Two-electron density-matrix bounds for doublet ZnP, (7e, 8o)

The bond length is set to 2.19 Å. H is the Coulomb Hamiltonian of 7 electrons in the 8 natural orbitals of a ²A₂ CASSCF/cc-pVTZ solution, with 19 inner orbitals (10 a₁, 1 a₂, 4 b₁, 4 b₂) kept full. This finite model is defined by its integrals in double precision, and its lower bounds say nothing about the continuum.

Orbitals (C2v labels; main atomic weights; outer means beyond the valence shells):
1 (a₁): σ; P 3s 60%, P 3p 18%
2 (a₁): σ on P; P 3p 58%, P 3s 31%
3 (b₁), 4 (b₂): P 3pπ
5 (a₁): σ on Zn; Zn 4s 62%, Zn 4p 25%
6 (a₁): outer P dσ
7 (b₁), 8 (b₂): outer P dπ

The determinant Φ with occupations |22201000⟩ and unpaired spins up lies at −2118.4729 hartree. E is H's lowest doublet eigenvalue, in millihartree (mEh) from there, and −E will be called the correlation energy. How closely does each positivity condition bound E, and what does it forbid?

Energy bounds are rounded outwards (lower ones down, upper ones up). The gaps and percentages that follow come from the printed numbers.

⟨H⟩ is linear in the one- and two-electron density matrices (the moments), so its minimum under conditions that every state obeys is a lower bound, here certified in interval arithmetic. The minimizing moments are called the optimum. With annihilators a, occupations n = a†a and their total N, ⟨B†B⟩ ≥ 0 for any linear combination B of monomials aa (D), a†a† (Q) or a†a (G). For aaa (T1) or a†aa (T2), the three-electron terms cancel in ⟨B†B + BB†⟩ ≥ 0. With S_z = S = 1/2, the sum rules are ⟨X(N↑ − 4)⟩ = ⟨X(N↓ − 3)⟩ = ⟨XS₊⟩ = 0 for X = 1 or a†a. They fix 6 ↑↑, 12 ↑↓ and 3 ↓↓ electron pairs, and 6, 20 and 10 hole pairs. The 876 distinct moments fill blocks of these sizes.
operators | A₁ | A₂ | B₁ | B₂
D, Q, ΔS_z = 0 | 24 | 8 | 16 | 16
D, Q, ΔS_z = ±1 | 8 | 4 | 8 | 8
G, ΔS_z = 0 | 48 | 16 | 32 | 32
G, ΔS_z = ±1 | 24 | 8 | 16 | 16
T1, ΔS_z = ±1/2 | 64 | 48 | 56 | 56
T1, ΔS_z = ±3/2 | 12 | 16 | 14 | 14
T2, ΔS_z = ±1/2 | 224 | 144 | 184 | 184
T2, ΔS_z = ±3/2 | 64 | 48 | 56 | 56

Full CI (560 ²A₂ functions) gives a state Ψ with the leading weights |22111000⟩ 0.959, |21111100⟩ 0.0051, |20111200⟩ 0.0043, |12111100⟩ 0.0034, |21011110⟩ 0.0028, |21101101⟩ 0.0028 and occupations 1.983, 1.954, 1.000, 1.000, 1.000, 0.027, 0.018, 0.018. By symmetry Φ has no weight in it, so the correlation energy here includes a change of configuration. Another doublet lies only about 24 mEh higher, so an optimum may resemble a mixture of states more than Ψ. Ψ proves E ≤ −107.753 and is numerically exact, so a lower bound's gap to that is its own slack.

In the ladder, Pauli caps each spin orbital at one electron. An eigenvalue is the least value of a condition's mean square over B with coefficients of norm 1, and the last column has those below −10⁻⁵ of the next two conditions, at each optimum.
conditions | E ≥ | gap | gap over −E | seconds | eigenvalues
D | −2195 | 2087.247 | 1937% | 0.6 | Q −2.3, G −8.4
D+Pauli | −1369 | 1261.247 | 1170% | 0.6 | Q −1.0, G −4.1
DQ | −463 | 355.247 | 330% | 0.7 | G −1.1, T1 −0.30
DG | −144.0 | 36.247 | 34% | 1.0 | Q −0.10, T1 −0.11
DQG | −131.4 | 23.647 | 22% | 1.2 | T1 −0.018, T2 −0.023
DQG+T1 | −121.02 | 13.267 | 12% | 2.4 | T2 −0.0093
DQG+T2 | −108.834 | 1.081 | 1.0% | 15 | T1 −0.00048
DQG+T1+T2 | −108.810 | 1.057 | 0.98% | 16 | –

D alone lets orbital 2 [σ on P] hold 3.26 electrons, and Pauli closes 40% of the D gap.

The D+Pauli optimum violates Q, for example on orbitals 1 [σ] and 2 [σ on P]. Take B₁ = a†₂↑a†₂↓ and B₂ = a†₁↑a†₁↓.
rounded mean of | Ψ | D+Pauli
B₁†B₁ = (1−n₂↑)(1−n₂↓) = 1 − n₂↑ − n₂↓ + n₂↑n₂↓ | 0.014 | −0.186
B₂†B₂ = (1−n₁↑)(1−n₁↓) = 1 − n₁↑ − n₁↓ + n₁↑n₁↓ | 0.003 | −0.219
B₁†B₂ = a₂↓a₂↑a†₁↑a†₁↓ = a†₁↑a†₁↓a₂↓a₂↑ | 0.002 | −0.755
The last column's −0.219 for B₂ is already impossible, and the cross term makes it worse. For B = B₁ + B₂, ⟨B†B⟩ = −0.186 − 0.219 − 2×0.755 = −1.915, against 0.021 in Ψ. In all, Q closes 72% of the D+Pauli gap. Imposing this 2×2 block alone gives E ≥ −1312, or 6.3% of the gain from Q. All of Q on these 2 orbitals gives E ≥ −1229, or 15% of that gain.

The DQ optimum violates G, for example on orbitals 1 [σ] and 2 [σ on P]. For B = a†₁↓a₂↓, B†B = (1−n₁↓)n₂↓ = n₂↓ − n₁↓n₂↓ has the mean 0.009 in Ψ, but −0.217 in that optimum. In all, G closes 93% of the DQ gap. Imposing this inequality alone gives E ≥ −459, or 1.2% of the gain from G. All of G on these 2 orbitals gives E ≥ −454, or 2.7% of that gain.

The DG optimum violates Q, for example on orbitals 2 [σ on P] and 3 [P 3pπ]. Take B₁ = a†₂↑a†₂↓ and B₂ = a†₃↑a†₃↓.
rounded mean of | Ψ | DG
B₁†B₁ = (1−n₂↑)(1−n₂↓) = 1 − n₂↑ − n₂↓ + n₂↑n₂↓ | 0.014 | 0.015
B₂†B₂ = (1−n₃↑)(1−n₃↓) = 1 − n₃↑ − n₃↓ + n₃↑n₃↓ | 0.005 | −0.009
B₁†B₂ = a₂↓a₂↑a†₃↑a†₃↓ = a†₃↑a†₃↓a₂↓a₂↑ | 0.000 | −0.043
The last column's −0.009 for B₂ is already impossible, and the cross term makes it worse. For B = B₁ + B₂, ⟨B†B⟩ = 0.015 − 0.009 − 2×0.043 = −0.080, against 0.019 in Ψ. In all, Q closes 35% of the DG gap. Imposing this 2×2 block alone gives E ≥ −143.5, or 4.0% of the gain from Q. All of Q on these 2 orbitals gives E ≥ −143.5, or 4.0% of that gain.

The DQG optimum violates T1, for example on orbitals 3, 4 [P 3pπ]. For B = a₄↓a₄↑a₃↓ (braces are anticommutators), {B†, B} = n₃↓n₄↑n₄↓ + (1−n₃↓)(1−n₄↑)(1−n₄↓) = 1 − n₃↓ − n₄↑ − n₄↓ + n₃↓n₄↑ + n₃↓n₄↓ + n₄↑n₄↓ has the mean 0.005 in Ψ, but −0.015 in that optimum. In all, T1 closes 44% of the DQG gap. Imposing this inequality alone gives E ≥ −131.2, or 1.9% of the gain from T1. All of T1 on these 2 orbitals gives E ≥ −131.1, or 2.9% of that gain.

The DQG optimum violates T2, for example on orbitals 3, 4 [P 3pπ] and 5 [σ on Zn]. For B = a†₅↑a₄↓a₃↓, {B†, B} = n₃↓n₄↓(1−n₅↑) + (1−n₃↓)(1−n₄↓)n₅↑ = n₅↑ + n₃↓n₄↓ − n₃↓n₅↑ − n₄↓n₅↑ has the mean 0.004 in Ψ, but −0.017 in that optimum. In all, T2 closes 95% of the DQG gap. Imposing this inequality alone gives E ≥ −131.1, or 1.3% of the gain from T2. All of T2 on these 3 orbitals gives E ≥ −131.1, or 1.3% of that gain.

The DQG+T1 optimum violates T2, for example on orbitals 3, 4 [P 3pπ] and 7, 8 [outer P dπ]. Take B₁ = a†₈↑a₇↓a₄↓, B₂ = a†₇↑a₈↓a₄↓ and B₃ = a†₈↑a₈↓a₃↓.
rounded mean of | Ψ | DQG+T1
{B₁†, B₁} = n₄↓n₇↓(1−n₈↑) + (1−n₄↓)(1−n₇↓)n₈↑ = n₈↑ + n₄↓n₇↓ − n₄↓n₈↑ − n₇↓n₈↑ | 0.0078 | 0.0105
{B₂†, B₂} = n₄↓(1−n₇↑)n₈↓ + (1−n₄↓)n₇↑(1−n₈↓) | 0.0115 | 0.0095
{B₃†, B₃} = n₃↓(1−n₈↑)n₈↓ + (1−n₃↓)n₈↑(1−n₈↓) | 0.0068 | 0.0045
{B₁†, B₂} = −[n₄↓ + (1−n₄↓)]a†₇↑a†₇↓a₈↓a₈↑ = −a†₇↑a†₇↓a₈↓a₈↑ | −0.0036 | −0.0071
{B₁†, B₃} = [(1−n₈↑) + n₈↑]a†₄↓a†₇↓a₈↓a₃↓ = a†₄↓a†₇↓a₈↓a₃↓ | 0.0001 | 0.0038
{B₂†, B₃} = −[n₈↓ + (1−n₈↓)]a†₄↓a†₈↑a₇↑a₃↓ = −a†₄↓a†₈↑a₇↑a₃↓ | 0.0031 | 0.0040
For B = B₁ + B₂ − B₃, the last column gives ⟨B†B + BB†⟩ = 0.0105 + 0.0095 + 0.0045 − 2×0.0071 − 2×0.0038 − 2×0.0040 = −0.0053, against 0.0125 in Ψ. In all, T2 closes 92% of the DQG+T1 gap. Imposing this 3×3 block alone gives E ≥ −120.97, or 0.4% of the gain from T2. All of T2 on these 4 orbitals gives E ≥ −120.43, or 4.8% of that gain.

The optima's moments, here and above, are uncertified. In this selection, n with no arrow counts both spins, and S is an orbital's spin.
rounded mean of | Ψ | DQG+T1+T2 | DQG+T1 | DQG | DQ
n₁ | 1.983 | 1.980 | 1.962 | 1.946 | 1.721
n₂ | 1.954 | 1.949 | 1.904 | 1.860 | 1.355
n₃, n₄ | 1.000 | 1.003 | 1.047 | 1.096 | 1.109
n₅ | 1.000 | 0.998 | 0.961 | 0.908 | 0.960
n₆ | 0.027 | 0.028 | 0.031 | 0.036 | 0.246
n₇, n₈ | 0.018 | 0.019 | 0.024 | 0.029 | 0.250
a†₆↑a†₆↓a₂↓a₂↑ | −0.065 | −0.065 | −0.077 | −0.074 | −0.206
a†₇↑a†₇↓a₂↓a₂↑ | −0.051 | −0.052 | −0.066 | −0.059 | −0.183
a†₇↑a†₇↓a₁↓a₁↑ | −0.024 | −0.025 | −0.047 | −0.052 | 0.019
S₃·S₅ | −0.491 | −0.489 | −0.444 | −0.408 | −0.109
S₃·S₄ | 0.245 | 0.244 | 0.215 | 0.193 | 0.095

So −108.810 ≤ E ≤ −107.753.